Ground-state bootstrap of coupled anharmonic modes

On the whole of ℝ³, with ħ = 1, H = ½(p_x² + p_y² + p_z²) + V and
  V = 0.25x⁴ − 2y² + 0.25y⁴ − z² + z⁴ + 0.1x²z² − 0.1xyz.
Bound the ground energy E₀ on both sides.

Bounds, including derived ones, are rounded outwards (lower ones down, upper ones up). Widths and growth factors come from the printed numbers, and keep two significant digits.

The ground state is invariant under (y, z) → (−y, −z) and (x, z) → (−x, −z). The partial derivatives of V are
  V_x = x³ + 0.2xz² − 0.1yz
  V_y = y³ − 0.1xz − 4y
  V_z = 0.2x²z + 4z³ − 0.1xy − 2z
Stationarity, ⟨[H, O]⟩ = 0, gives
  O = xp_x: ⟨p_x²⟩ = ⟨x⁴⟩ + 0.2⟨x²z²⟩ − 0.1⟨xyz⟩
  O = yp_y: ⟨p_y²⟩ = ⟨y⁴⟩ − 0.1⟨xyz⟩ − 4⟨y²⟩
  O = zp_z: ⟨p_z²⟩ = 0.2⟨x²z²⟩ + 4⟨z⁴⟩ − 0.1⟨xyz⟩ − 2⟨z²⟩
So E₀ = ⟨ε⟩, with ε = 0.75x⁴ + 0.3x²z² + 0.75y⁴ + 3z⁴ − 0.25xyz − 4y² − 2z².

Every state has ⟨O†O⟩ ≥ 0, and the ground state also has ⟨O†[H, O]⟩ ≥ 0, as O cannot lower its energy. For O = ∂_x + W, with a polynomial W, these are ⟨P⟩ ≥ 0 and ⟨N⟩ ≥ 0, where
  P = xV_x + W² − W_x, N = ½V_xx − 2WV_x + 0.5|∇W|², and likewise in the other variables.

From below:
  O = ∂_x + 0.8x − 0.1yz: P₁ = x⁴ + 0.2x²z² + 0.01y²z² − 0.26xyz + 0.64x² − 0.8
  O = ∂_y + 0.1y − 0.1xz: P₂ = 0.01x²z² + y⁴ − 0.12xyz − 3.99y² − 0.1
  O = ∂_z + 0.8z − 0.1xy: P₃ = 0.01x²y² + 0.2x²z² + 4z⁴ − 0.26xyz − 1.36z² − 0.8
  ε − 0.5P₁ − 0.5P₂ − 0.5P₃ = 0.25x⁴ − 0.005x²y² + 0.095x²z² + 0.25y⁴ − 0.005y²z² + z⁴ + 0.07xyz − 0.32x² − 2.005y² − 1.32z² + 0.85
This equals −3.86 + Σ vᵀGv, where the positive pivots of G's Gaussian elimination show that it is a sum of squares:
  v = (z², y², x², 1), G = [1, −0.0125, 0.0475, −0.66; −0.0125, 0.25, −0.0025, −1.0025; 0.0475, −0.0025, 0.25, −0.195; −0.66, −1.0025, −0.195, 4.71], pivots ≈ 1.0, 0.25, 0.25, 0.067
  v = (yz, x), G = [0.02, 0.035; 0.035, 0.07], pivots ≈ 0.020, 0.0088
Hence E₀ ≥ −3.86.

From above:
  O = ∂_x + 1.7x: N₄ = −3.4x⁴ − 0.68x²z² + 0.34xyz + 1.5x² + 0.1z² + 1.445
  O = ∂_y + 0.6y: N₅ = −1.2y⁴ + 0.12xyz + 6.3y² − 1.82
  O = ∂_z + 3z: N₆ = −1.2x²z² − 24z⁴ + 0.6xyz + 0.1x² + 18z² + 3.5
  −ε − 0.3N₄ − 0.63N₅ − 0.14N₆ = 0.27x⁴ + 0.072x²z² + 0.006y⁴ + 0.36z⁴ − 0.0116xyz − 0.464x² + 0.031y² − 0.55z² + 0.2231
This equals −0.2 + Σ vᵀGv:
  v = (z², y², x², 1), G = [0.36, 0, 0.031, −0.275; 0, 0.006, 0, 0.0005; 0.031, 0, 0.27, −0.232; −0.275, 0.0005, −0.232, 0.4231], pivots ≈ 0.36, 0.0060, 0.27, 0.051
  v = (xz, y), G = [0.01, −0.0058; −0.0058, 0.03], pivots ≈ 0.010, 0.027
Hence E₀ ≤ 0.2.

Give weight 1 to x, y and z and weight 2 to each momentum. Both conditions, for all O up to a total weight, and stationarity, for products of two such O, form a semidefinite program in the moments. Its least and greatest ⟨H⟩ bound E₀, and its duals are checked exactly. The width between the bounds is relative to the zero-point energy, E₀ − min V ≈ 2.41.

constraints | free moments | lower | upper | width | seconds
⟨V⟩ with position moments only | 10 | −4.2939 | none | — | 0.04
weight 2, without ⟨O†[H, O]⟩ ≥ 0 | 10 | −3.68 | none | — | 0.05
weight 2 (13 operators) | 13 | −3.68 | 0.06 | 1.6 | 0.08
weight 3 (32 operators) | 35 | −2.05 | −0.35 | 0.71 | 0.2
weight 4 (71 operators) | 71 | −1.900 | −1.33 | 0.24 | 2
weight 5 (140 operators) | 142 | −1.8894 | −1.856 | 0.014 | 14
weight 6 (259 operators) | 245 | −1.88820 | −1.8832 | 0.0021 | 150

Trial states give E₀ ≤ −1.8855 (Hartree product) and E₀ ≤ −1.88800 (34 oscillator states a variable).

With constraints left out at weight 4, each bound's distance from the opposite end of the best interval, [−1.88820, −1.88800], grows by the factor in brackets:

restriction | lower | upper
momenta appear in no product | −2.47 (×49) | 0.05 (×3.5)
no product of two momenta | −1.935 (×3.9) | −1.33 (×1.0)
no O above weight 2 mixes three variables | −1.900 (×1.0) | −1.33 (×1.0)
⟨O†O⟩ only without momenta | −3.49 (×130) | −1.03 (×1.5)
no O of weight 4 acts on y | −2.04 (×13) | −0.44 (×2.6)

The same constraints bound other means. The further columns are uncertified.

mean of | certified at weight 4 | a loose optimum at weight 2, without ⟨O†[H, O]⟩ ≥ 0 | Hartree product state
x² | [0.4461, 0.4485] | 0.6027 | 0.45
y² | [2.5, 3.7] | 4.02 | 3.58
z² | [0.3731, 0.3791] | 0.63 | 0.38
x²y² | [1.13, 1.63] | 2.42 | 1.60
y²z² | [0.93, 1.38] | 2.55 | 1.35
x²z² | [0.1643, 0.1688] | 0.38 | 0.17
x⁴ | [0.5417, 0.5445] | 0.3632 | 0.54
p_x² | [0.57211, 0.57293] | 0.42 | 0.57

The loose optimum has ⟨x⁴⟩/⟨x²⟩² = 1.00, as if |x| took a single value, while the true ratio is in [2.692, 2.737]. The covariance of x² and y² is in [−0.6, 0.6], which leaves its sign open. The variance of z is at least 0.373, so the dipole sum rule makes its polarizability at least 4 × 0.373² ≥ 0.556.